At which order in the interaction does each density-matrix bound fail? Trans-diphosphene (HPPH), (8e, 7o)

The model geometry is planar C2h, with these bond lengths in Å: P1–P2 2.03; P1–H1, P2–H2 1.44. Angle: H1–P1–P2 94°. Dihedral: H1–P1–P2–H2 180°. H is the Coulomb Hamiltonian of 8 electrons in the 7 active orbitals of a ¹Ag CASSCF/cc-pVDZ solution, with 12 inner orbitals (6 ag, 1 bg, 1 au, 4 bu) kept full. The orbitals listed are the canonical Hartree–Fock orbitals of this H. This finite model is defined by its integrals in double precision, and its lower bounds say nothing about the continuum.

Orbitals (C2h labels; main atomic weights):
1 (bu): mixed; P 3s 50%, H 1s 29%
2 (ag): σ(P–H); H 1s 54%, P 3p 44%
3 (bu): in-plane π(P1–P2); P 3p 63%, P 3s 21%
4 (au): π(P1–P2); P 3p 99%
5 (bg): π*(P1–P2); P 3p 100%
6 (bu): σ*(P–H); H 1s 55%, P 3p 36%
7 (ag): mixed; P 3p 49%, H 1s 41%

The determinant Φ with occupations |2222000⟩ lies at −682.6107 hartree. E is H's lowest singlet eigenvalue, in millihartree (mEh) from there, and −E will be called the correlation energy. Now let F be Φ's Fock operator and H(λ) = F + λ(H − F), with integrals again in double precision. E(λ) is its lowest singlet eigenvalue minus ⟨Φ|H(λ)|Φ⟩. How do the lower bounds on E(λ)/λ² depend on λ?

Energy bounds are rounded outwards (lower ones down, upper ones up). The gaps and percentages that follow come from the printed numbers.

⟨H⟩ is linear in the one- and two-electron density matrices (the moments), so its minimum under conditions that every state obeys is a lower bound, here certified in interval arithmetic. The minimizing moments are called the optimum. With annihilators a, occupations n = a†a and their total N, ⟨B†B⟩ ≥ 0 for any linear combination B of monomials aa (D), a†a† (Q) or a†a (G). For aaa (T1) or a†aa (T2), the three-electron terms cancel in ⟨B†B + BB†⟩ ≥ 0. The moments are spin-invariant, and obey the sum rules ⟨X(N − 8)⟩ = ⟨XS_z⟩ = 0 for X = 1 or a†a.

The orbital energies are −712, −488, −487, −351, 44, 425, 478 mEh. As λ → 0, E/λ² tends to the MP2 energy. In it, moving electrons i,j → a,b gives −c(x² + y² − xy)/Δ, with the repulsion integrals x = (i,a|j,b) and y = (i,b|j,a), the rise Δ in orbital energies, and c = 1, 2 or 4 orderings of the indices. The largest terms are:
4,4 → 5,5: (4,5|4,5) = 99, so −99²/790 = −12.4
2,3 → 6,7: (2,6|3,7) = 51 and (2,7|3,6) = 41, so −4×(51² + 41² − 51×41)/1878 = −4.7
1,2 → 6,7: (1,6|2,7) = −52 and (1,7|2,6) = −45, so −4×(52² + 45² − 52×45)/2103 = −4.5
2,2 → 6,6: (2,6|2,6) = 84, so −84²/1826 = −3.9
2,2 → 7,7: (2,7|2,7) = 66, so −66²/1932 = −2.3
1,4 → 5,7: (1,5|4,7) = −14 and (1,7|4,5) = −24, so −4×(14² + 24² − 14×24)/1585 = −1.1
3,3 → 7,7: (3,7|3,7) = 45, so −45²/1930 = −1.0
From unrounded integrals, all terms add up to −36.71 (uncertified).

Bounds on E/λ², from above by the numerically exact full-CI state Ψ, with each gap as a share of that correlation energy. Pauli caps each spin orbital at one electron, and – was not solved.
λ | weight of Φ | upper | D+Pauli | DQ | DG | DQG | DQG+T1 | DQG+T1+T2
1/32 | 0.99997 | −37.181 | −44683 (120077%) | −94.9 (155%) | −43.04 (16%) | −40.22 (8.2%) | −37.961 (2.1%) | –
1/16 | 0.99988 | −37.662 | −22417 (59422%) | −95.1 (153%) | −43.61 (16%) | −40.74 (8.2%) | −38.445 (2.1%) | –
1/8 | 0.9995 | −38.6658 | −11282 (29078%) | −95.6 (147%) | −44.82 (16%) | −41.84 (8.2%) | −39.455 (2.0%) | −38.6663 (0.0013%)
1/4 | 0.9977 | −40.8495 | −5714 (13888%) | −96.8 (137%) | −47.47 (16%) | −44.22 (8.3%) | −41.663 (2.0%) | −40.8514 (0.0047%)
1/2 | 0.9880 | −46.0942 | −2935 (6267%) | −101.3 (120%) | −53.92 (17%) | −49.97 (8.4%) | −47.017 (2.0%) | −46.1040 (0.021%)
1 | 0.909 | −62.1618 | −1667 (2582%) | −137.1 (121%) | −74.26 (19%) | −67.52 (8.6%) | −63.657 (2.4%) | −62.2337 (0.12%)
2 | 0.199 | −135.438 | −1354 (900%) | −609 (350%) | −165.2 (22%) | −145.86 (7.7%) | −139.50 (3.0%) | −136.641 (0.89%)
−1/2 | 0.9951 | −30.6037 | −4492 (14578%) | −97.3 (218%) | −35.33 (15%) | −33.17 (8.4%) | −31.398 (2.6%) | −30.6089 (0.017%)
−1 | 0.986 | −26.3024 | −2643 (9949%) | −113.8 (333%) | −30.46 (16%) | −28.75 (9.3%) | −27.167 (3.3%) | −26.3239 (0.082%)
seconds at λ = 1 | – | – | 0.02 | 0.03 | 0.05 | 0.07 | 0.1 | 0.6

If a gap in E goes as λᵖ, then doubling λ multiplies the gap in E/λ² by 2ᵖ⁻².
conditions | λ | p
D+Pauli | 1/32 to 1/16 | 2 + log₂(22379.338/44645.819) = 1.0
DQ | 1/32 to 1/16 | 2 + log₂(57.438/57.719) = 2.0
DG | 1/32 to 1/16 | 2 + log₂(5.948/5.859) = 2.0
DQG | 1/32 to 1/16 | 2 + log₂(3.078/3.039) = 2.0
DQG+T1 | 1/32 to 1/16 | 2 + log₂(0.783/0.780) = 2.0
DQG+T1+T2 | 1/4 to 1/2 | 2 + log₂(0.0098/0.0019) = 4.4
To judge by these couplings: D+Pauli fails already at first order; DQ, DG, DQG and DQG+T1 get the second-order (MP2) term wrong; DQG+T1+T2 has an error that falls much faster than λ².

An eigenvalue is the least value of a condition's mean square over B with coefficients of norm 1. These are uncertified, like the moments below (– if above −10⁻⁵).
λ | 1/8 | 1/4 | 1/2 | 1 | 2 | −1/2 | −1
G at the DQ optimum | −0.0041 | −0.016 | −0.058 | −0.48 | −2.0 | −0.054 | −0.18
T1 at the DQG optimum | −0.00004 | −0.00019 | −0.00092 | −0.0060 | −0.11 | −0.00055 | −0.0015
T2 at the DQG optimum | −0.00008 | −0.00036 | −0.0017 | −0.010 | −0.13 | −0.00089 | −0.0026

At λ = 1/4, the DQ optimum violates G, for example on orbitals 6 [σ*(P–H)] and 7 [mixed]. Take B₁ = a†₆↑a₇↓ and B₂ = a†₇↑a₆↓.
rounded mean of | Ψ | DQ
B₁†B₁ = (1−n₆↑)n₇↓ = n₇↓ − n₆↑n₇↓ | 0.0002 | −0.0004
B₂†B₂ = n₆↓(1−n₇↑) = n₆↓ − n₆↓n₇↑ | 0.0003 | −0.0004
B₁†B₂ = a†₇↓a₆↑a†₇↑a₆↓ = −a†₇↑a†₇↓a₆↓a₆↑ | −0.0002 | −0.0013
The last column's −0.0004 for B₁ is already impossible, and the cross term makes it worse. For B = B₁ + B₂, ⟨B†B⟩ = −0.0004 − 0.0004 − 2×0.0013 = −0.0034, against 0.0001 in Ψ.

At λ = 1/4, the DQG optimum violates T1, for example on orbitals 2 [σ(P–H)], 6 [σ*(P–H)] and 7 [mixed]. Take B₁ = a₆↓a₆↑a₂↑ and B₂ = a₇↓a₇↑a₂↑ (braces are anticommutators).
rounded mean of | Ψ | DQG
{B₁†, B₁} = n₂↑n₆↑n₆↓ + (1−n₂↑)(1−n₆↑)(1−n₆↓) = 1 − n₂↑ − n₆↑ − n₆↓ + n₂↑n₆↑ + n₂↑n₆↓ + n₆↑n₆↓ | 0.000183 | 0.000106
{B₂†, B₂} = n₂↑n₇↑n₇↓ + (1−n₂↑)(1−n₇↑)(1−n₇↓) | 0.000245 | 0.000096
{B₁†, B₂} = [n₂↑ + (1−n₂↑)]a†₆↑a†₆↓a₇↓a₇↑ = a†₆↑a†₆↓a₇↓a₇↑ | 0.000200 | 0.000132
In the last column the cross term's size exceeds the Cauchy–Schwarz limit √(0.000106×0.000096) = 0.000101. For B = B₁ − B₂, ⟨B†B + BB†⟩ = 0.000106 + 0.000096 − 2×0.000132 = −0.000062, against 0.000028 in Ψ.

At λ = 1/4, the DQG optimum violates T2, for example on orbitals 2 [σ(P–H)], 5 [π*(P1–P2)] and 6 [σ*(P–H)]. Take B₁ = a†₆↑a₅↑a₂↑ and B₂ = a†₅↓a₆↓a₂↑.
rounded mean of | Ψ | DQG
{B₁†, B₁} = n₂↑n₅↑(1−n₆↑) + (1−n₂↑)(1−n₅↑)n₆↑ = n₆↑ + n₂↑n₅↑ − n₂↑n₆↑ − n₅↑n₆↑ | 0.00172 | 0.00171
{B₂†, B₂} = n₂↑(1−n₅↓)n₆↓ + (1−n₂↑)n₅↓(1−n₆↓) | 0.00019 | 0.00001
{B₁†, B₂} = [n₂↑ + (1−n₂↑)]a†₅↑a†₅↓a₆↓a₆↑ = a†₅↑a†₅↓a₆↓a₆↑ | 0.00011 | 0.00036
In the last column the cross term's size exceeds the Cauchy–Schwarz limit √(0.00171×0.00001) = 0.00013. For B = B₁ − 4B₂, ⟨B†B + BB†⟩ = 0.00171 + 16×0.00001 − 8×0.00036 = −0.00101, against 0.00388 in Ψ.

At λ = 2, the DQ optimum violates G, for example on orbitals 4 [π(P1–P2)] and 7 [mixed]. For B = a†₄↑a₇↓, B†B = (1−n₄↑)n₇↓ = n₇↓ − n₄↑n₇↓ has the mean 0.082 in Ψ, but −0.563 in that optimum.

At λ = −1, the DG optimum violates Q, for example on orbitals 1 [mixed], 4 [π(P1–P2)] and 5 [π*(P1–P2)]. Take B₁ = a†₅↑a†₅↓, B₂ = a†₄↑a†₄↓ and B₃ = a†₁↑a†₁↓.
rounded mean of | Ψ | DG
B₁†B₁ = (1−n₅↑)(1−n₅↓) = 1 − n₅↑ − n₅↓ + n₅↑n₅↓ | 0.9915 | 0.9899
B₂†B₂ = (1−n₄↑)(1−n₄↓) = 1 − n₄↑ − n₄↓ + n₄↑n₄↓ | 0.0066 | 0.0064
B₃†B₃ = (1−n₁↑)(1−n₁↓) = 1 − n₁↑ − n₁↓ + n₁↑n₁↓ | 0.0010 | 0.0015
B₁†B₂ = a₅↓a₅↑a†₄↑a†₄↓ = a†₄↑a†₄↓a₅↓a₅↑ | 0.0803 | 0.0807
B₁†B₃ = a₅↓a₅↑a†₁↑a†₁↓ = a†₁↑a†₁↓a₅↓a₅↑ | 0.0204 | 0.0318
B₂†B₃ = a₄↓a₄↑a†₁↑a†₁↓ = a†₁↑a†₁↓a₄↓a₄↑ | 0.0018 | 0.0009
For B = B₁ − 8B₂ − 6B₃, the last column gives ⟨B†B⟩ = 0.9899 + 64×0.0064 + 36×0.0015 − 16×0.0807 − 12×0.0318 + 96×0.0009 = −0.1329, against 0.0931 in Ψ.

The DQ gap is 6.2 times the DG gap with repulsion (λ = 1), and 21 times it with attraction (λ = −1).